Random springs in a harmonic square lattice: the zero-point energy

Atoms of mass 1 on the infinite square lattice have one displacement x each. A site has 4 neighbours. A bond costs ½K(x_i − x_j)², with K = 1. Independently, with probability 1/5, each bond has its stiffness multiplied by 1/9.
Bound the quantum ground-state energy per atom, e, with ħ = 1.

Bounds and ranges, including those in percent, are rounded outwards (lower ends down, upper ends up). Gaps and other percentages come from the printed bounds.

Let ξ = 1 or 1/9 be the factor on a bond's stiffness, so that ξ_k = ⟨ξᵏ⟩ = 37/45, 65/81, 2917/3645, 5249/6561, 236197/295245. With D the force-constant matrix in mass-weighted coordinates, e = ½ tr √D per atom. This is 0.95806 to 0.95810 if every ξ = 1, and 0.31935 to 0.31937 if every ξ = 1/9. It is jointly concave in the ξ's and, as a trace norm, jointly convex in their square roots. By Jensen's inequality, the uniform crystal with ξ = 37/45 gives e ≤ 0.8688, and that with ξ = 169/225 = ⟨√ξ⟩² gives e ≥ 0.8303. The latter is also the energy of two pure domains, up to rounding.

At most μ₀ = 1 mode per atom can have ω > 0. The moments μ_k = tr Dᵏ per atom are sums over closed walks on the springs. Staying on one has the weight K(1/m_i + 1/m_j), and stepping to another at the same atom ±K/m. Using one bond j times brings a factor ξ_j:
μ₁ = 4ξ₁ = 148/45
μ₂ = 8ξ₂ + 12ξ₁² = 29428/2025
μ₃ = 16ξ₃ + 72ξ₁ξ₂ + 24ξ₁³ = 6711472/91125
μ₄ = 32ξ₄ + 192ξ₁ξ₃ + 108ξ₂² + 312ξ₁²ξ₂ + 32ξ₁⁴ ≈ 405.3730
μ₅ = 64ξ₅ + 480ξ₁ξ₄ + 600ξ₂ξ₃ + 1080ξ₁²ξ₃ + 1200ξ₁ξ₂² + 800ξ₁³ξ₂ + 80ξ₁⁵ ≈ 2358.854

Now 2e sums ω over the modes, and μ_k sums ω²ᵏ. By Hölder's inequality, e ≤ ½√(μ₀μ₁) ≤ 0.9068 and e ≥ ½√(μ₁³/μ₂) ≥ 0.7823. Polynomials that are nonnegative for ω ≥ 0 and have no odd power beyond ω, summed over the modes, do better:
(ω − 1.5)²(ω − 2.5)²(ω² + 8ω + 19.75) = ω⁶ − 20.75ω⁴ + 238.1875ω² − 480ω + 277.734375 ≥ 0, so 960e ≤ 277.734375μ₀ + 238.1875μ₁ − 20.75μ₂ + μ₃, or e ≤ 0.8680.
ω(ω − 1.5)²(ω − 2.5)²(316ω³ + 2528ω² + 7201ω + 7680) = 316ω⁸ − 5597ω⁶ + 36387.25ω⁴ − 129135.9375ω² + 108000ω ≥ 0, so 216000e ≥ 129135.9375μ₁ − 36387.25μ₂ + 5597μ₃ − 316μ₄, or e ≥ 0.8335.

Such polynomials with n double roots need the moments up to μ_2n, and the best roots are Gauss nodes. The moments are exact, from an expansion in the fluctuations of ξ with the listed number of terms.
n | μ_2n/μ_(2n−1) | terms | e ≥ | e ≤ | gap/upper bound | seconds from n − 1 to n
2 | 5.50 | 111 | 0.834 | 0.866 | 3.7% | 0.002
3 | 6.06 | 819 | 0.8476 | 0.8595 | 1.4% | 0.004
4 | 6.38 | 5708 | 0.8519 | 0.8578 | 0.69% | 0.02
5 | 6.59 | 38428 | 0.8538 | 0.8571 | 0.39% | 0.1
6 | 6.73 | 253320 | 0.85474 | 0.85675 | 0.23% | 1
7 | 6.83 | 1647180 | 0.85525 | 0.85658 | 0.16% | 6
In all, 0.85525 ≤ e ≤ 0.85658.

The random mixture lies 2.9% to 3.2% above two pure domains. At other probabilities, with n = 6:
probability | μ₁ | μ₂ | e ≥ | e ≤ | excess over domains
0.1 | 164/45 | 17.171 | 0.90717 | 0.90891 | 1.4% to 1.7%
0.25 | 28/9 | 1076/81 | 0.82742 | 0.82960 | 3.6% to 4.0%
0.5 | 20/9 | 628/81 | 0.6784 | 0.6818 | 6.2% to 6.8%
0.75 | 4/3 | 92/27 | 0.5075 | 0.5119 | 5.9% to 6.9%
0.9 | 0.8 | 308/225 | 0.3951 | 0.3993 | 3.0% to 4.2%